Frustration among eleven commuting Pauli strings on six qubits

Each site has a spin ½ with Pauli matrices X, Y, Z, and a string is a product of these. Using the relations among its commuting terms, find the lowest eigenvalue E₀ of
  (a) H = Z₁X₂ − Y₅Y₆ − X₁Z₂X₃ + Y₁Y₂X₃ − Z₁Z₃X₄ − X₃Y₄Y₅ − X₄Z₅Z₆ − X₄X₅X₆ − Y₁Z₂Y₃X₄ − Z₁Z₃X₅X₆ − X₃Z₄X₅Z₆
  (b) H = Z₁Z₂ + 2Y₅X₆ − 2X₁X₂Z₃ − Z₃X₄Y₅ − 2Z₃X₄X₆ + 2Y₁X₂X₃Z₄ + 2Z₁Y₃X₅Y₆ − Z₁Y₃Z₅Z₆ − 2Z₂Y₃X₅Y₆ + 2Z₃Y₄Z₅Y₆ − Z₃Y₄X₅Z₆
  (c) H = 4Z₁Z₂ + 3Y₅Y₆ + 3X₁Y₂X₃ − 4X₃Y₄Y₅ − 2Z₄X₅Z₆ + 5X₁X₂Y₃Z₄ − 5X₁Y₂Y₄Y₅ − 5Z₁Y₃X₄Y₆ + 5Z₁Z₃Z₅X₆ + 3Z₂Z₃X₅Z₆ + 4X₃X₄X₅X₆
  (d) H = −2X₁Z₂ − 2Y₅Y₆ + 2Z₁Y₂Z₃ − Y₁X₂Z₃ − X₁Y₃X₄ + 3Z₃Y₄Y₅ − 2X₄X₅Z₆ − 3Y₁X₂Y₄Y₅ + Y₁X₂Y₄Y₆ + 2X₁Y₃X₅Z₆ + 3Z₂X₃Z₄Y₅

(a) Give each string the sign that H favours: g₁ = −Z₁X₂, g₂ = Y₅Y₆, g₃ = X₁Z₂X₃, g₄ = −Y₁Y₂X₃, g₅ = Z₁Z₃X₄, g₆ = X₃Y₄Y₅, g₇ = X₄Z₅Z₆, g₈ = X₄X₅X₆, g₉ = Y₁Z₂Y₃X₄, g₁₀ = Z₁Z₃X₅X₆, g₁₁ = X₃Z₄X₅Z₆. With the projectors uₖ = (1 − gₖ)/2,
  H = −11 + 2u₁ + 2u₂ + 2u₃ + 2u₄ + 2u₅ + 2u₆ + 2u₇ + 2u₈ + 2u₉ + 2u₁₀ + 2u₁₁.

Where a product is −1, at least one factor is −1. Among the frustrated products are
  g₂g₇g₈ = (−X₄X₅X₆)(X₄X₅X₆) = −1, so u₂ + u₇ + u₈ ≥ 1
  g₃g₅g₉ = (−Y₁Z₂Y₃X₄)(Y₁Z₂Y₃X₄) = −1, so u₃ + u₅ + u₉ ≥ 1
With weights 2 and 2 they add up to 2u₂ + 2u₃ + 2u₅ + 2u₇ + 2u₈ + 2u₉ ≥ 4. No coefficient exceeds H's, so E₀ ≥ −11 + 4 = −7.

The strings g₁, g₂, g₃, g₅, g₆ and g₇ are independent, so some state has g₁ = g₂ = g₃ = g₆ = g₇ = 1, g₅ = −1. In it
  g₄ = g₁g₃ = 1
  g₈ = −g₂g₇ = −1
  g₉ = −g₃g₅ = 1
  g₁₀ = −g₂g₅g₇ = 1
  g₁₁ = g₆g₇ = 1
It pays for g₅ and g₈, and has energy −11 + 2 + 2 = −7. The bounds meet, so E₀ = −7.

(b) Let g₁ = −Z₁Z₂, g₂ = −Y₅X₆, g₃ = X₁X₂Z₃, g₄ = Z₃X₄Y₅, g₅ = Z₃X₄X₆, g₆ = −Y₁X₂X₃Z₄, g₇ = −Z₁Y₃X₅Y₆, g₈ = Z₁Y₃Z₅Z₆, g₉ = Z₂Y₃X₅Y₆, g₁₀ = −Z₃Y₄Z₅Y₆, g₁₁ = Z₃Y₄X₅Z₆. Then
  H = −18 + 2u₁ + 4u₂ + 4u₃ + 2u₄ + 4u₅ + 4u₆ + 4u₇ + 2u₈ + 4u₉ + 4u₁₀ + 2u₁₁.

Among the frustrated products are
  g₂g₄g₅ = (−Z₃X₄X₆)(Z₃X₄X₆) = −1, so u₂ + u₄ + u₅ ≥ 1
  g₂g₁₀g₁₁ = (−Z₃Y₄X₅Z₆)(Z₃Y₄X₅Z₆) = −1, so u₂ + u₁₀ + u₁₁ ≥ 1
With weights 2 and 2 they add up to 4u₂ + 2u₄ + 2u₅ + 2u₁₀ + 2u₁₁ ≥ 4, so E₀ ≥ −18 + 4 = −14.

The strings g₁, g₂, g₃, g₄, g₆ and g₇ are independent, so some state has g₁ = g₂ = g₃ = g₆ = g₇ = 1, g₄ = −1. In it
  g₅ = −g₂g₄ = 1
  g₈ = g₂g₇ = 1
  g₉ = g₁g₇ = 1
  g₁₀ = −g₃g₄g₆g₇ = 1
  g₁₁ = g₂g₃g₄g₆g₇ = −1
It pays for g₄ and g₁₁, and has energy −18 + 2 + 2 = −14. The bounds meet, so E₀ = −14.

(c) Let g₁ = −Z₁Z₂, g₂ = −Y₅Y₆, g₃ = −X₁Y₂X₃, g₄ = X₃Y₄Y₅, g₅ = Z₄X₅Z₆, g₆ = −X₁X₂Y₃Z₄, g₇ = X₁Y₂Y₄Y₅, g₈ = Z₁Y₃X₄Y₆, g₉ = −Z₁Z₃Z₅X₆, g₁₀ = −Z₂Z₃X₅Z₆, g₁₁ = −X₃X₄X₅X₆. Then
  H = −43 + 8u₁ + 6u₂ + 6u₃ + 8u₄ + 4u₅ + 10u₆ + 10u₇ + 10u₈ + 10u₉ + 6u₁₀ + 8u₁₁.

Among the frustrated products are
  g₃g₄g₇ = (−X₁Y₂Y₄Y₅)(X₁Y₂Y₄Y₅) = −1, so u₃ + u₄ + u₇ ≥ 1
  g₂g₄g₅g₁₁ = (−X₃Y₄Y₆)(Z₄X₅Z₆)(−X₃X₄X₅X₆) = (X₃X₄X₅X₆)(−X₃X₄X₅X₆) = −1, so u₂ + u₄ + u₅ + u₁₁ ≥ 1
  g₃g₅g₆g₁₀ = (−X₁Y₂X₃Z₄X₅Z₆)(−X₁X₂Y₃Z₄)(−Z₂Z₃X₅Z₆) = (Z₂Z₃X₅Z₆)(−Z₂Z₃X₅Z₆) = −1, so u₃ + u₅ + u₆ + u₁₀ ≥ 1
  g₁g₆g₇g₉g₁₁ = (−Y₁Y₂Y₃Z₄)(X₁Y₂Y₄Y₅)(−Z₁Z₃Z₅X₆)(−X₃X₄X₅X₆) = (Z₁Y₃X₄Y₅)(−Z₁Z₃Z₅X₆)(−X₃X₄X₅X₆) = (X₃X₄X₅X₆)(−X₃X₄X₅X₆) = −1, so u₁ + u₆ + u₇ + u₉ + u₁₁ ≥ 1
With weights 5, 3, 1 and 5 they add up to 5u₁ + 3u₂ + 6u₃ + 8u₄ + 4u₅ + 6u₆ + 10u₇ + 5u₉ + u₁₀ + 8u₁₁ ≥ 14, so E₀ ≥ −43 + 14 = −29.

The strings g₁, g₂, g₃, g₄, g₅ and g₆ are independent, so some state has g₁ = g₂ = g₃ = g₄ = g₆ = 1, g₅ = −1. In it
  g₇ = −g₃g₄ = −1
  g₈ = g₁g₂g₃g₄g₆ = 1
  g₉ = −g₁g₂g₃g₅g₆ = 1
  g₁₀ = −g₃g₅g₆ = 1
  g₁₁ = −g₂g₄g₅ = 1
It pays for g₅ and g₇, and has energy −43 + 4 + 10 = −29. The bounds meet, so E₀ = −29.

(d) Let g₁ = X₁Z₂, g₂ = Y₅Y₆, g₃ = −Z₁Y₂Z₃, g₄ = Y₁X₂Z₃, g₅ = X₁Y₃X₄, g₆ = −Z₃Y₄Y₅, g₇ = X₄X₅Z₆, g₈ = Y₁X₂Y₄Y₅, g₉ = −Y₁X₂Y₄Y₆, g₁₀ = −X₁Y₃X₅Z₆, g₁₁ = −Z₂X₃Z₄Y₅. Then
  H = −22 + 4u₁ + 4u₂ + 4u₃ + 2u₄ + 2u₅ + 6u₆ + 4u₇ + 6u₈ + 2u₉ + 4u₁₀ + 6u₁₁.

Among the frustrated products are
  g₂g₈g₉ = (Y₁X₂Y₄Y₆)(−Y₁X₂Y₄Y₆) = −1, so u₂ + u₈ + u₉ ≥ 1
  g₄g₆g₈ = (−Y₁X₂Y₄Y₅)(Y₁X₂Y₄Y₅) = −1, so u₄ + u₆ + u₈ ≥ 1
  g₅g₇g₁₀ = (X₁Y₃X₅Z₆)(−X₁Y₃X₅Z₆) = −1, so u₅ + u₇ + u₁₀ ≥ 1
  g₁g₃g₆g₈ = (Y₁X₂Z₃)(−Z₃Y₄Y₅)(Y₁X₂Y₄Y₅) = (−Y₁X₂Y₄Y₅)(Y₁X₂Y₄Y₅) = −1, so u₁ + u₃ + u₆ + u₈ ≥ 1
With weights 2, 2, 2 and 2 they add up to 2u₁ + 2u₂ + 2u₃ + 2u₄ + 2u₅ + 4u₆ + 2u₇ + 6u₈ + 2u₉ + 2u₁₀ ≥ 8, so E₀ ≥ −22 + 8 = −14.

The strings g₁, g₂, g₃, g₅, g₆ and g₇ are independent, so some state has g₁ = g₂ = g₃ = g₆ = g₇ = 1, g₅ = −1. In it
  g₄ = g₁g₃ = 1
  g₈ = −g₁g₃g₆ = −1
  g₉ = g₁g₂g₃g₆ = 1
  g₁₀ = −g₅g₇ = 1
  g₁₁ = −g₁g₅g₆ = 1
It pays for g₅ and g₈, and has energy −22 + 2 + 6 = −14. The bounds meet, so E₀ = −14.